Sums of squares for a spin-½ chain of period two with XX, ZZ, XZ and YY terms

Each cell n ∈ ℤ has two spins ½, with Pauli matrices (Xₙ, Yₙ, Zₙ) and (X′ₙ, Y′ₙ, Z′ₙ), and

H = Σₙ [X′ₙXₙ₊₁ − 1.5 Z′ₙZₙ₊₁ − 0.5 XₙZ′ₙ + 0.5 YₙY′ₙ].

Bound the ground-state energy per cell, e, by writing H as a constant plus squares.

Bounds are rounded outwards (lower ones down, upper ones up). Gaps come from the printed numbers.

Term by term, e ≥ −3.5. Anticommuting terms do better: (−1.5Z′₁Z₂ + 0.5Y₁Y′₁)² = 2.5 and (X′₁X₂ − 0.5X₁Z′₁)² = 1.25, so e ≥ −√2.5 − √1.25 ≥ −2.700.

A square A†A has a nonnegative mean, and a Pauli string's lies in [−1, 1]. Write ≃ for equality once summed over translates.
A = 11 − 10Z′₁Z₂ − 3X₂Z′₂ + 2Y′₁Y′₂ has A†A = 234 − 220Z′₁Z₂ − 66X₂Z′₂ + 44Y′₁Y′₂ ≃ 234 − 66X₁Z′₁ − 220Z′₁Z₂ + 44Y′₁Y′₂.
B = 11 − 3X₁Z′₁ + 10X′₁X₂ + 2Y′₁Y′₂ has B†B = 234 − 66X₁Z′₁ + 220X′₁X₂ + 44Y′₁Y′₂.
C = 10 + 5X′₁X₂ − 5Z′₁Z₂ + 6Y₂Y′₂ − 4Y′₁Y′₂ has C†C = 202 + 100X′₁X₂ + 2Y′₁Y₂ − 100Z′₁Z₂ + 120Y₂Y′₂ − 80Y′₁Y′₂ ≃ 202 + 120Y₁Y′₁ + 100X′₁X₂ + 2Y′₁Y₂ − 100Z′₁Z₂ − 80Y′₁Y′₂.
The summand of H is then ≃ 0.00492 A†A + 0.00265 B†B + 0.00417 C†C − 2.61372 − 0.00038 X₁Z′₁ − 0.0004 Y₁Y′₁ − 0.00834 Y′₁Y₂ − 0.0006 Z′₁Z₂ + 0.00052 Y′₁Y′₂, so e ≥ −2.62396, after subtracting the sizes of the leftover strings.

Matrix-product states of bond dimension χ give e ≤ −2.549 (χ = 2), −2.57572 (χ = 4) and −2.57576 (χ = 8 to 32). From its unrounded means, the best has ⟨A†A⟩ = 3.3, ⟨B†B⟩ = 3.33 and ⟨C†C⟩ = 5.167. With their weights these contribute 0.0162 + 0.0088 + 0.0215 = 0.0465 to its excess of about 0.0482 over −2.62396, and the leftover strings the rest. The best product state found has −1.62831, which puts the correlation energy at about 0.94745. Gaps to −2.57576 below are fractions of that.

A semidefinite program finds the best squares built from all strings, of limited length, in a window of sites (ordered 1, 1′, 2, …), with leftover terms of H bounded by their size:

most factors | most sites spanned | window | strings | e ≥ | gap | time
1 | 1 | 4 | 13 | −3.5 | 98% | 0.01 s
1 | 1 | 12 | 37 | −3.5 | 98% | 0.01 s
2 | 2 | 4 | 40 | −2.621 | 4.8% | 0.01 s
2 | 2 | 10 | 112 | −2.5790 | 0.34% | 0.07 s
2 | 3 | 6 | 100 | −2.5803 | 0.48% | 0.05 s
3 | 3 | 4 | 112 | −2.621 | 4.8% | 0.03 s
3 | 3 | 6 | 208 | −2.5791 | 0.35% | 0.2 s
2 | 3 | 10 | 184 | −2.5769 | 0.12% | 0.4 s
3 | 3 | 8 | 304 | −2.57637 | 0.064% | 2 s
3 | 4 | 6 | 397 | −2.5786 | 0.30% | 0.7 s
4 | 4 | 6 | 640 | −2.5786 | 0.30% | 2 s

So −2.57637 ≤ e ≤ −2.57576. The lower bound comes from the row (3, 3, 8), by a separate certificate that is not printed.

uncertified mean | best row's optimum | trial state
X′ₙXₙ₊₁ | −0.968 | −0.969
Z′ₙZₙ₊₁ | 0.968 | 0.969
XₙZ′ₙ | 0.203 | 0.201
YₙY′ₙ | −0.109 | −0.105
Y′ₙYₙ₊₁ | 0.958 | 0.959
Y′ₙY′ₙ₊₁ | −0.099 | −0.096